Heat-bath dynamics of sequences of 4 letters with forbidden neighbours

Each site of an infinite chain holds one of a, b, c, d. There may be no string bd, ca, db or dd. All allowed configurations have equal weight. At rate 1 each site is redrawn given all the others. Bound the generator's gap Δ in equilibrium.

All bounds are rounded outwards (lower ones down, upper ones up). The percentage width comes from the printed bounds.

Minus the generator is H = Σhᵢ, with projectors hᵢ = 1 − (conditional average over site i). In each context, with a dot for that site, the odds of a:b:c:d are
1:1:0:1 in a·a
1:1:1:0 in a·b b·b b·c
1:1:1:1 in a·c
1:0:1:0 in a·d b·d d·b d·c d·d
1:1:0:0 in b·a
0:1:0:1 in c·a
0:1:1:0 in c·b
0:1:1:1 in c·c
Elsewhere its value is forced.
The moves connect all fillings of 2 or more sites, so only constants are invariant.

Path coupling gives Δ ≥ κ if a one-site difference between two copies always heals faster, by κ, than it spreads. The same update rule extends to forbidden configurations, so the copies may pass through those. The difference heals at rate 1, and spreads at the total variation by which it shifts a neighbour's law. When the site beyond is a, b, c, d, that is:
difference | left | right | worst total
a/b | 1/3, 1/3, 1/2, 1/2 | 1/3, 0, 1/4, 0 | 5/6
a/c | 1/4, 1/3, 1/3, 1/2 | 1/3, 1/3, 1/4, 1/2 | 1
a/d | 2/3, 1/2, 1, 1/2 | 2/3, 1/3, 1/2, 0 | 5/3
b/c | 1/4, 0, 1/3, 0 | 1/2, 1/3, 1/3, 1/2 | 5/6
b/d | 1/3, 1/3, 1/2, 0 | 1/2, 1/3, 1/3, 0 | 1
c/d | 1/2, 1/3, 2/3, 0 | 1, 1/2, 2/3, 1/2 | 5/3
So κ = 1 − 5/3 = −2/3, which fails.

On 2 free sites (in parentheses) between fixed ones, the slowest blocks of H are
a(aa,ab,ad,ba,bb,cb,cd,da)a (and 1 more with this spectrum): [[8,−2,−2,−2,0,0,0,−2], [−2,8,−2,0,−2,−2,0,0], [−2,−2,7,0,0,0,−3,0], [−2,0,0,7,−3,0,0,−2], [0,−2,0,−3,7,−2,0,0], [0,−2,0,0,−2,7,−3,0], [0,0,−3,0,0,−3,6,0], [−2,0,0,−2,0,0,0,4]]/6, characteristic polynomial x(x − 1)(x − 2)²(36x⁴ − 144x³ + 199x² − 110x + 20), eigenvalues 0, 0.365, 0.738, 1, 1.26, …
a(12 fillings, from aa)c: characteristic polynomial x(2x − 1)(2x − 3)(x − 2)⁵(36x² − 69x + 32)(36x² − 75x + 38), eigenvalues 0, 1/2, (23 − √17)/24, (25 − √17)/24, (23 + √17)/24, …
c(ba,bb,cb,cd,da)a: [[2,−1,0,0,−1], [−1,2,−1,0,0], [0,−1,2,−1,0], [0,0,−1,1,0], [−1,0,0,0,1]]/2, characteristic polynomial x(4x² − 6x + 1)(4x² − 10x + 5), eigenvalues 0, (3 − √5)/4, (5 − √5)/4, (3 + √5)/4, (5 + √5)/4

A short certificate, checked exactly, is M = 0.5{h₁,h₂} + 0.5{h₂,h₃} + {h₁,h₃} + ΣᵢΣ_P aᵢ(P) Pᵢ ≥ 0, where h = ΣP, with one projector P for each context:
context | a₁, a₂, a₃ | 1 − Σa
a·a | 0.15, 0.45, 0.23 | 0.17
a·b, b·c | 0.2, 0.45, 0.18 | 0.17
a·c, b·b | 0.25, 0.3, 0.28 | 0.17
a·d | 0.35, 0.45, 0.03 | 0.17
b·a | −0.08, 0.55, 0.36 | 0.17
b·d | 0.1, 0.5, 0.23 | 0.17
c·a | 0.18, 0.45, 0.2 | 0.17
c·b | 0.4, 0.55, −0.12 | 0.17
c·c | 0.25, 0.45, 0.13 | 0.17
d·b | 0.2, 0.5, 0.13 | 0.17
d·c | 0.05, 0.4, 0.38 | 0.17
d·d | 0.2, 0.4, 0.23 | 0.17
The anticommutators have total weight 1 at each distance up to 2, as in H², and farther terms commute and have products ≥ 0. So the translates of M add up to at most H² − 0.17H, and Δ ≥ 0.17.

The transfer matrix on a, b, c, d is [[1,1,1,1], [1,1,1,0], [0,1,1,1], [1,0,1,0]]. From x⁴ − 3x³ − x² + 3x − 1 = 0 its top eigenvalue is 3.040, with left vector (1, 1.221, 1.490, 0.8192) and right (1, 0.8192, 0.6710, 0.5497). Unrounded, these give P(aa) = 0.09534, P(ab) = 0.07810, P(ac) = 0.06398, P(ad) = 0.05241, P(ba) = 0.11639, P(bb) = 0.09534, P(bc) = 0.07810, P(cb) = 0.11639, P(cc) = 0.09534, P(cd) = 0.07810, P(da) = 0.07810, P(dc) = 0.05241.

Upper bounds. A test function Σₓe^(ikx)uₓ gives Δ ≤ f/S, its Dirichlet form over its variance, per site. Below, [w] is 1 where the string w occurs and 0 elsewhere. For u = [a] − [d] at k = π, f sums probability × rate × |change|² over one direction of each move that contributes: a(b→a)a 0.0314 × 1/3 × 1; a(b→a)b 0.0257 × 1/3 × 1; a(b→a)c 0.0210 × 1/4 × 1; a(c→a)b 0.0257 × 1/3 × 1; a(c→a)c 0.0210 × 1/4 × 1; a(c→a)d 0.0172 × 1/2 × 1; a(d→a)a 0.0314 × 1/3 × 4; a(d→a)c 0.0210 × 1/4 × 4; a(d→b)a 0.0314 × 1/3 × 1; a(d→b)c 0.0210 × 1/4 × 1; a(d→c)c 0.0210 × 1/4 × 1; b(b→a)a 0.0383 × 1/2 × 1; b(b→a)b 0.0314 × 1/3 × 1; b(b→a)c 0.0257 × 1/3 × 1; b(c→a)b 0.0314 × 1/3 × 1; b(c→a)c 0.0257 × 1/3 × 1; b(c→a)d 0.0210 × 1/2 × 1; c(d→b)a 0.0467 × 1/2 × 1; c(d→b)c 0.0314 × 1/3 × 1; c(d→c)c 0.0314 × 1/3 × 1; d(c→a) 0.0524 × 1/2 × 1. S is the Fourier sum of the covariances at all distances, and both come from unrounded values. The best few distinct bounds from each length of string, with k the best multiple of π/2 or π/3 for each u:
u | mean | covariance at distance 0, 1, … | k | S | f | Δ ≤
[d] | 0.131 | 0.113, −0.0170, 0.0112 | π | 0.180 | 0.0810 | 0.450
[a] − [c] | 0 | 0.580, 0.127, 0.0105 | 0 | 0.8638 | 0.4691 | 0.544
[a] − [d] | 0.159 | 0.395, −0.0606, 0.0368 | π | 0.625 | 0.269 | 0.431
[b] − [d] | 0.159 | 0.395, 0.0700, 0.0128 | 0 | 0.5649 | 0.3545 | 0.628
[ad] | 0.0524 | 0.0497, −0.00275, 0.00292 | π | 0.06379 | 0.06290 | 0.987
[cd] | 0.0781 | 0.0720, −0.00610, 0.00235 | π | 0.0909 | 0.0705 | 0.776
Optimizing u on 2, 3, 4, 5 sites (8, 25, 75, 229 parameters, 0.2 s) gives Δ ≤ 0.250, 0.2322, 0.23160, 0.23158 at k = π.

Lower bounds. Let εₘ be the least nonzero level of m consecutive terms with the worst fixed boundary. Terms more than 1 apart commute, so their products are ≥ 0, and ‖h‖ ≤ 1. Squaring the block and adding its translates, as Knabe did, then gives Δ ≥ (mεₘ − 1)/(m − 1). Gosset and Mozgunov's weights j(m + 1 − j) on the terms give (35/32)(ε₅ − 1/7) at m = 5. More flexibly, a semidefinite program makes Σᵢⱼhᵢhⱼ/(m − |i − j|) − γΣhᵢ/m + Y⊗1 − 1⊗Y ≥ 0 on the block, where Y acts on the excited states of m − 1 terms, within each class of strings that they connect. Over all translates Y cancels and only distant products are missing, so H² ≥ γH and Δ ≥ γ.
m | largest matrix | εₘ ≥ | that boundary | Knabe | Gosset–Mozgunov | unknowns in Y | γ | seconds
2 | 12 | 0.1909 | c…a | none | none | 29 | fails (≈ −0.0048) | 0.05
3 | 37 | 0.2128 | c…a | none | none | 377 | 0.212 | 0.2
4 | 112 | 0.2258 | c…a | none | 0.0307 | 3826 | 0.23106 | 14
5 | 341 | 0.2281 | c…a | 0.0351 | 0.0932 | – | not run | 0.3

What mattered at m = 3. Each version of that inequality is limited by a worst block state (uncertified), whose products at distance 0, 1, … add up to about the best γ, in units of its energy. With Y = 0 it has 22, 56, 22% of its energy on successive terms, whereas Y forces equal shares.
version | % of its energy in the leading contexts | products by distance | γ
Y = 0 | c·a: 28, b·a: 27, c·b: 27, b·b: 10, the rest: 8 | 1.000, −1.211, 0.105 | none
no products beyond distance 1 | a·a: 19, c·c: 19, b·b: 12, c·a: 11, the rest: 39 | 1.0000, −0.9682 | 0.0318
full | a·a: 17, c·c: 17, b·a: 11, c·b: 11, the rest: 44 | 1.000, −0.835, 0.047 | 0.212

So 0.23106 ≤ Δ ≤ 0.23158, a width of 0.22% of the upper bound.